H₄³⁺ as a trapezoid: a lower bound from the local energy of a combination of Slater functions

An electron moves around these fixed nuclei, with positions (x, y, z) in bohr:
  1: charge 1 at (−1.74, 2, 0)
  2: charge 1 at (−1.74, −2, 0)
  3: charge 1 at (1.74, 4, 0)
  4: charge 1 at (1.74, −4, 0)
E is the ground-state energy. In atomic units, without the constant repulsion between the nuclei, H = −∇²/2 + V, where V is the sum over the nuclei of −(charge)/(distance from the nucleus). Write Δ for ∇².
A variational calculation with many Gaussians gives E ≈ −1.1970 (computed). The task is to prove a lower bound without a basis set.

Terms that are alike share a coefficient, and are written as sums:
  Σ is over all the nuclei
  Σ_A is over nuclei 1 and 2
  Σ_B is over nuclei 3 and 4
  Σ_K is over the pair (1, 2), 4.0 apart
  Σ_L is over the pairs (1, 3) and (2, 4), 4.0 apart
Inside a sum, a is the electron's distance from the first nucleus and b from the second. So |∇a| = 1 and Δa = 2/a, and c = ∇a·∇b is the cosine of the angle between the directions to the two nuclei. Also r² = x² + y² + z².

For a positive function P, which may have cusps but no kink across a surface, the local energy of φ = P is
  W = Hφ/φ = V − ΔP/(2P).
For any state ψ, integration by parts gives ⟨ψ|H − W|ψ⟩ = ∫|∇ψ − ψ∇φ/φ|²/2 ≥ 0, so E ≥ inf W (Barta's inequality). If P is a linear combination of fixed functions, W ≥ a given bound is one linear constraint on the coefficients for each point, so the best bound comes from linear programs, and needs no integrals. Only a few constraints are active. Adding a multiple of f to P changes W at the rate ((V − W)f − Δf/2)/P. The sum of these rates, weighted by the active constraints' Lagrange multipliers, is the rate at which the best bound starts to change, so it gives the coefficient's sign. The exception is an f that outgrows P far away, as a negative coefficient would then make P negative. Limits are for ε → 0⁺. Where W diverges, the constraint is that its leading coefficient is not negative, and the rates are those of that coefficient. The rates use the printed coefficients. Multipliers and optimized values are only computed. The multipliers add up to 1, apart from those where W diverges, and negligible ones are left out. “Proved” means that P > 0 and W ≥ the bound were verified for all configurations by interval arithmetic on boxes, with 1/r as a coordinate far away, and with each pole bounded through its coefficient. Proved bounds are rounded down, and the gaps and their percentages come from the bounds and E as printed.

Far away, W tends to −k²/2 if P falls off as exp(−kr), so the bound can only approach E if k ≤ √(−2E) ≈ 1.55. Start with equal orbitals on all the nuclei, P = Σ(exp(−1.4a)). At a nucleus, W has a pole with coefficient 1.4/P minus the charge. For one nucleus of each kind:
  nucleus 1: P ≈ 1.007, coefficient 0.390
  nucleus 3: P ≈ 1.004, coefficient 0.394
No pole is negative, and E ≥ −1.69 is proved, which leaves a gap of 0.49 to the computed E. W is lowest at (−0.6, 0, 0), 2.3 from nuclei 1 and 2, which is constraint (1).

Each new term comes from a scan of simple ones, with exponents and constants sized from the variational calculation. Every candidate in turn is added, with all the coefficients roughly optimized, and is set aside if that fails or makes them very large. One of the rest is picked by how close its bound comes to the computed E, with a penalty for a long formula. The other candidates shown are sampled afterwards, favouring those that gain, but leaving out any that beat it or nearly tie. Pairs of the candidates shown are tried too, though some may be skipped. A pair is kept only if it looks clearly better than those tried that include the term picked and have no tiny coefficient. The search also tries dropping a term that it added earlier. These tries are reported only when they are adopted.

Round 1. About 90 candidates are tried for a term βf, including these:
  f = Σ_L(a exp(−1.4b)), Δf = Σ_L((2/a − 2.8a/b + 1.96a − 2.8c) exp(−1.4b)). It outgrows P far away, so β ≥ 0.
  f = Σ_A(a² exp(−1.4a)), Δf = Σ_A((6 − 8.4a + 1.96a²) exp(−1.4a)). It outgrows P far away, so β ≥ 0.
  f = z² exp(−2√(5 + r²)), Δf = (2 + 4r²z²/(5 + r²) + 2r²z²/((5 + r²)√(5 + r²)) − 14z²/√(5 + r²)) exp(−2√(5 + r²)).
  f = Σ_L(a² exp(−1.4b)), Δf = Σ_L((6 − 2.8a²/b + 1.96a² − 5.6ac) exp(−1.4b)). It outgrows P far away, so β ≥ 0.
With all the coefficients optimized again:
  f | rate at (1) | best β | bound
  Σ_L(a exp(−1.4b)) | −0.015 | no gain (meaning under about 1% of what is left to gain)
  Σ_A(a² exp(−1.4a)) | 3.4 | 0.26 | −1.43
  z² exp(−2√(5 + r²)) | −0.12 | −0.053 | −1.68
  Σ_L(a² exp(−1.4b)) | −0.049 | no gain
Keep Σ_A(a² exp(−1.4a)), so that P = Σ(exp(−1.4a)) + β Σ_A(a² exp(−1.4a)).
With β = 0.26, E ≥ −1.44 is proved, which leaves a gap of 0.24.
At the optimum, the active constraints are:
  (1) (0.57, 2.86, 0), 1.6 from nucleus 3: multiplier 0.67
  (2) (−1.4, 1.3, 0), 0.78 from nucleus 1: multiplier 0.33

Round 2. About 90 candidates are tried for a term γf, including these:
  f = Σ_L(exp(−1.4a − 0.7b)), Δf = Σ_L((−2.8/a − 1.4/b + 2.45 + 1.96c) exp(−1.4a − 0.7b)).
  f = Σ_L((b² − a²) exp(−2b)), Δf = Σ_L((4a²/b − 12b − 4a² + 8ac + 4b²) exp(−2b)).
  f = Σ_L((a² − b²) exp(−4a)), Δf = Σ_L((−24a + 8b²/a + 16a² − 16b² + 16bc) exp(−4a)).
  f = Σ_B(exp(−1.4a)/(5 + a)), Δf = Σ_B((−2.8/(a(5 + a)) + 1.96/(5 + a) − 2/(a(5 + a)²) + 2.8/(5 + a)² + 2/(5 + a)³) exp(−1.4a)).
  f = Σ_A(a exp(−1.4a)), Δf = Σ_A((2/a − 5.6 + 1.96a) exp(−1.4a)).
With all the coefficients optimized again:
  f | rates at (1), (2) | weighted sum | best γ | bound
  Σ_L(exp(−1.4a − 0.7b)) | 0.040, −0.0034 | 0.026 | 0.67 | −1.421
  Σ_L((b² − a²) exp(−2b)) | 3.6, −0.011 | 2.4 | 0.020 | −1.407
  Σ_L((a² − b²) exp(−4a)) | 0.0028, 5.6 | 1.8 | 0.0077 | −1.419
  Σ_B(exp(−1.4a)/(5 + a)) | −0.015, −0.0011 | −0.010 | −3.2 | −1.403
  Σ_A(a exp(−1.4a)) | 0.025, 0.19 | 0.079 | 0.14 | −1.426
Keep Σ_B(exp(−1.4a)/(5 + a)), so that P = Σ(exp(−1.4a)) + β Σ_A(a² exp(−1.4a)) + γ Σ_B(exp(−1.4a)/(5 + a)).
With γ = −3 and β = 0.2, E ≥ −1.41 is proved, which leaves a gap of 0.21.
At the optimum, the active constraints are:
  (1) (−1.41, 0.97, 0), 1.1 from nucleus 1: multiplier 1
  (2) (1.74 + ε, 4, 0), on nucleus 3: the coefficient of 1/ε in W, multiplier 0.0027

Round 3. About 90 candidates are tried for a term δf, including these:
  f = Σ_K((a − b) exp(−1.4a) + (b − a) exp(−1.4b)), Δf = Σ_K((2/a − 2/b − 5.6 + 2.8b/a + 1.96a − 1.96b + 2.8c) exp(−1.4a) + (−2/a + 2/b − 5.6 + 2.8a/b − 1.96a + 1.96b + 2.8c) exp(−1.4b)).
  f = Σ_K(exp(−a − b)), Δf = Σ_K((−2/a − 2/b + 2 + 2c) exp(−a − b)).
  f = Σ_A(exp(−1.4a)/(2 + a)), Δf = Σ_A((−2.8/(a(2 + a)) + 1.96/(2 + a) − 2/(a(2 + a)²) + 2.8/(2 + a)² + 2/(2 + a)³) exp(−1.4a)).
  f = Σ_A(a³ exp(−1.4a)), Δf = Σ_A((12a − 11.2a² + 1.96a³) exp(−1.4a)). It outgrows P far away, so δ ≥ 0.
  f = Σ_L(exp(−0.7a − 0.7b)), Δf = Σ_L((−1.4/a − 1.4/b + 0.98(1 + c)) exp(−0.7a − 0.7b)).
With all the coefficients optimized again:
  f | rates at (1), (2) | weighted sum | best δ | bound
  Σ_K((a − b) exp(−1.4a) + (b − a) exp(−1.4b)) | 1.5, 0.027 | 1.5 | 0.030 | −1.377
  Σ_K(exp(−a − b)) | 0.050, −0.000045 | 0.050 | 0.93 | −1.384
  Σ_A(exp(−1.4a)/(2 + a)) | −0.055, −0.0016 | −0.055 | −0.83 | −1.368
  Σ_A(a³ exp(−1.4a)) | −1.1, −0.65 | −1.1 | no gain
  Σ_L(exp(−0.7a − 0.7b)) | −0.016, −0.052 | −0.016 | no gain
Keep Σ_A(exp(−1.4a)/(2 + a)), so that P = Σ(exp(−1.4a)) + β Σ_A(a² exp(−1.4a)) + γ Σ_B(exp(−1.4a)/(5 + a)) + δ Σ_A(exp(−1.4a)/(2 + a)).
With δ = −0.8, γ = −3.2 and β = 0.17, E ≥ −1.374 is proved, which leaves a gap of 0.18.

So far, P = Σ(exp(−1.4a)) + 0.17 Σ_A(a² exp(−1.4a)) − 3.2 Σ_B(exp(−1.4a)/(5 + a)) − 0.8 Σ_A(exp(−1.4a)/(2 + a))
gives E ≥ −1.374. The gap is 15% of the binding energy, −E.

The search went further, and tried other values of k. Those steps are left out, as each gained little or was not proved, but they did lead to a better bound. The best one proved is E ≥ −1.355, which leaves a gap of 0.16, and comes from
  P = Σ(exp(−1.3a)) + 0.12 Σ_A(a² exp(−1.3a)) − 2.8 Σ_B(exp(−1.3a)/(5 + a)) − 0.7 Σ_A(exp(−1.3a)/(2 + a)).